The order of the levels of a one-electron model of S³⁺

In the continuum in three dimensions, H = −½∇² + V(r) in atomic units, with V(r) = −(4 + 12/(1 + 2.6(e^(1.4r) − 1)))/r. The parameters are round model values. A level's label starts with its number of radial nodes plus ℓ + 1. In what order do the bound levels come, as 13 spin-½ particles fill them, and how short a proof does each step have?

Bounds are rounded outwards (lower ones down, upper ones up), and each staircase's heights away from the curve that it bounds, sometimes with an extra margin. Gaps between levels come from the printed numbers.

At a fixed energy ε, w = √r times the radial function obeys w″ = Qw in the variable ln r, with Q = (ℓ + ½)² + 2r²(V − ε). By Sturm's theorem its zeros count the sector's levels below ε, and raising Q can only remove zeros. So a staircase above Q can prove that one level is below ε, and a staircase below Q that the next is above. The table lists consecutive levels from a validated integration, with the running number of states. It then gives the gap to the next level, between the middles of their intervals and relative to the lower one's binding energy, a separating ε, and the fewest steps found for the two staircases, with at most 60 each and round radii.

level | E between | states | gap | ε | steps
1s | −93.43 and −93.42 | 2 | 88% | −36 | 5 + 4
2s | −11.33 and −11.32 | 4 | 15% | −10.1 | 49 + 44
2p | −9.584 and −9.583 | 10 | 74% | −6 | 7 + 6
3s | −2.498 and −2.497 | 12 | 18% | −2.2 | 44 + 40
3p | −2.041 and −2.040 | 18 | 34% | −1.6 | 14 + 6
3d | −1.347 and −1.346 | 28 | 28% | −1.2 | 13 + 20
4s | −0.9760 and −0.9759 | 30 | 14% | −0.88 | 41 + 60
4p | −0.8412 and −0.8411 | 36 | 24% | −0.7 | 16 + 16
4d | −0.6435 and −0.6434 | 46 | – | – | –
In this model the 13 particles leave five places free in 3p.

Two of these pairs of staircases are written out below. On a step of height ±k², let a be k times its length in ln r. Then y = w′/w becomes k(y + k tanh a)/(k + y tanh a) for +k², and k(y − k tan a)/(k + y tan a) for −k². A finite first step starts w at y = k, and the last step adds a zero if it's entered with y < −k. A wall is an infinitely high step, which starts w at zero or ends the count. Each row gives the radius where a step ends, its height (proved in interval arithmetic), a, the new y and the zeros so far. The proof itself uses unrounded a and y.

For 3p < −1.6, Q = 2.25 − 8r + 3.2r² − 120r/(13e^(1.4r) − 8), and a staircase above Q must give at least two zeros:
r | height | a | y | zeros
0.057 | 2.26 | – | 1.503 | 0
0.1 | 0.68 | 0.4635 | 1.040 | 0
0.14 | −0.24 | 0.1648 | 0.7082 | 0
0.185 | −0.95 | 0.2717 | 0.3632 | 0
0.24 | −1.63 | 0.3323 | −0.07048 | 0
0.32 | −2.31 | 0.4372 | −0.7982 | 0
0.69 | −3.09 | 1.351 | 8.407 | 1
1.3 | −4.9 | 1.402 | −0.1971 | 1
1.6 | −4.04 | 0.4173 | −1.138 | 1
1.9 | −2.67 | 0.2808 | −2.013 | 1
2.3 | −0.09 | 0.05732 | −3.302 | 1
2.9 | 5.5 | 0.5436 | −7.087 | 1
4.5 | 30.98 | 2.446 | 6.308 | 2
∞ | wall | – | – | 2

For 3d > −1.6, Q = 6.25 − 8r + 3.2r² − 120r/(13e^(1.4r) − 8), and a staircase below Q must give no zeros:
r | height | a | y | zeros
0.31 | 0.99 | – | 0.9950 | 0
0.53 | −0.39 | 0.3349 | 0.5002 | 0
1.65 | −1.24 | 1.265 | −1.248 | 0
2.25 | 0.15 | 0.1201 | −1.955 | 0
3.6 | 3.53 | 0.8831 | −2.376 | 0
∞ | 18.7 | – | k ≈ 4.324 | 0

For 4p < −0.7, Q = 2.25 − 8r + 1.4r² − 120r/(13e^(1.4r) − 8), and a staircase above Q must give at least three zeros:
r | height | a | y | zeros
0.064 | 2.26 | – | 1.503 | 0
0.11 | 0.51 | 0.3868 | 0.9947 | 0
0.155 | −0.45 | 0.2301 | 0.6217 | 0
0.2 | −1.23 | 0.2827 | 0.2576 | 0
0.255 | −1.9 | 0.3349 | −0.2085 | 0
0.33 | −2.59 | 0.4149 | −0.9729 | 0
0.75 | −3.37 | 1.507 | 4.070 | 1
1.05 | −6.04 | 0.8269 | 0.4999 | 1
1.6 | −7.2 | 1.130 | −3.721 | 1
3.6 | −8.62 | 2.381 | −0.4199 | 2
4.1 | −7.13 | 0.3473 | −1.470 | 2
4.7 | −4.48 | 0.2891 | −2.646 | 2
5.4 | −0.15 | 0.05377 | −4.218 | 2
6.5 | 9.4 | 0.5684 | −9.029 | 2
9.4 | 50.76 | 2.628 | 7.784 | 3
∞ | wall | – | – | 3

For 4d > −0.7, Q = 6.25 − 8r + 1.4r² − 120r/(13e^(1.4r) − 8), and a staircase below Q must give at most one zero:
r | height | a | y | zeros
0.24 | 1.58 | – | 1.257 | 0
0.35 | 0.44 | 0.2503 | 0.9693 | 0
0.45 | −0.36 | 0.1508 | 0.7051 | 0
0.55 | −1.02 | 0.2027 | 0.4351 | 0
0.65 | −1.57 | 0.2093 | 0.1573 | 0
0.77 | −2.14 | 0.2478 | −0.2072 | 0
0.91 | −2.71 | 0.2750 | −0.6964 | 0
1.1 | −3.37 | 0.3481 | −1.580 | 0
1.4 | −4.2 | 0.4942 | −4.592 | 0
3.5 | −5.73 | 2.193 | −0.3423 | 1
4 | −4.85 | 0.2941 | −1.059 | 1
4.5 | −3.49 | 0.2200 | −1.691 | 1
5 | −1.48 | 0.1282 | −2.252 | 1
5.7 | 1.2 | 0.1435 | −2.964 | 1
6.8 | 6.11 | 0.4362 | −3.840 | 1
∞ | 16.58 | – | k ≈ 4.072 | 1